A one-dimensional cluster ABC with contact forces

The real line holds one particle A of mass 3, one particle B of mass 2 and one particle C of mass 2. H = Σpᵢ²/2mᵢ + Σgᵢⱼδ(xᵢ − xⱼ) over three pairs (ħ = 1), where g(AB) = −1, g(AC) = −2 and g(BC) = −1. Is ABC stable, and where is the bottom E of its spectrum?

Decimal bounds, including those on the margin of stability, are rounded outwards (lower ones down, upper ones up). Percentages come from the printed bounds.

A pair of reduced mass μ has the cusp exp(−κ|x|), with κ = −μg: κ(AB) = 1 × 6/5 = 6/5, κ(AC) = 2 × 6/5 = 12/5 and κ(BC) = 1 × 1 = 1. So AB is bound at −½ × 6/5 × 1 = −3/5, AC is bound at −½ × 12/5 × 2 = −12/5 and BC is bound at −½ × 1 × 1 = −1/2.

Hall–Post: the internal kinetic energy is the sum of the pairs' relative ones with weights (mᵢ + mⱼ)/7, and each weight divides that pair's energy. That gives E ≥ −(3/5)/(5/7) − (12/5)/(5/7) − (1/2)/(4/7) = −203/40 = −5.0750.

Barta: E is at least the least Hψ/ψ of any positive ψ. The product ψ of the three cusps cancels every δ, and decays in each gap at the rate a = Σκ of the pairs spanning it. With vᵢ = −∂ᵢ ln ψ/mᵢ, the three orderings up to reflection have
ordering | a | v | Hψ/ψ = −Σ½mv² | probability
ABC | 18/5, 17/5 | −6/5, 1/10, 17/10 | −54/25 − 1/100 − 289/100 = −253/50 | 11/46
ACB | 18/5, 11/5 | −6/5, 7/10, 11/10 | −54/25 − 49/100 − 121/100 = −193/50 | 17/46
BAC | 11/5, 17/5 | −11/10, −2/5, 17/10 | −121/100 − 6/25 − 289/100 = −217/50 | 9/23
The least value, in ABC, proves E ≥ −253/50 = −5.0600. The probabilities go as 1/Πa, and averaging gives E ≤ −997/230 ≤ −4.3347.

The v need not be a gradient. Squaring ∂ᵢ + mᵢvᵢ proves E ≥ −max Σ½mv² whenever the separation speeds of two neighbours, before and after their exchange, add up to at least −2g: 2 for AB, 4 for AC and 2 for BC. The optimum rounds to this, with v reversed and negated in mirror images.
ordering | v | Σ½mv²
ABC | −1.12, 0.1, 1.57 | 4.3565
ACB | −1.27, 0.68, 1.21 | 4.34585
BAC | −1.14, −0.36, 1.69 | 4.3501
In BAC, for instance, BA has 0.78 + 1.22 = 2 with ABC and AC has 2.05 + 1.95 = 4 with BCA. Hence E ≥ −4.3565.

For an upper bound, let the rate in a gap depend freely on the two groups that it separates: a = 3.6 for A–BC, 2.3 for B–AC and 3.3 for C–AB.
ordering | probability | v | Σ½mv² | contacts Σga
ABC | 0.2500 | −1.2, 0.15, 1.65 | 4.905 | −3.6 − 3.3 = −6.9
ACB | 0.3587 | −1.2, 0.65, 1.15 | 3.905 | −7.2 − 2.3 = −9.5
BAC | 0.3913 | −1.15, −1/3, 1.65 | 4.212 | −2.3 − 6.6 = −8.9
The unrounded entries give E ≤ −4.3402, and sums of 3, 8 and 24 such functions give −4.3418, −4.3437 and −4.3441 (0.34 s).

Against E ≤ −4.3441, relative gaps are 17% for Hall–Post, 16% for Barta and 0.14% for the unrounded v, whose bound is −4.3503 (30 ms). Uncertified, the optimum's multipliers (and the trial state) give probability 0.389 (0.390) to BAC, 0.345 (0.355) to ACB and 0.266 (0.255) to ABC, while ⟨δ⟩ is 1.78 (1.79) for AB, 2.62 (2.61) for AC and 1.67 (1.67) for BC.

Thresholds are −12/5 for B + AC, −3/5 for C + AB and −1/2 for A + BC. So ABC is stable, by at least 1.9441 and at most 1.9503, against B + AC.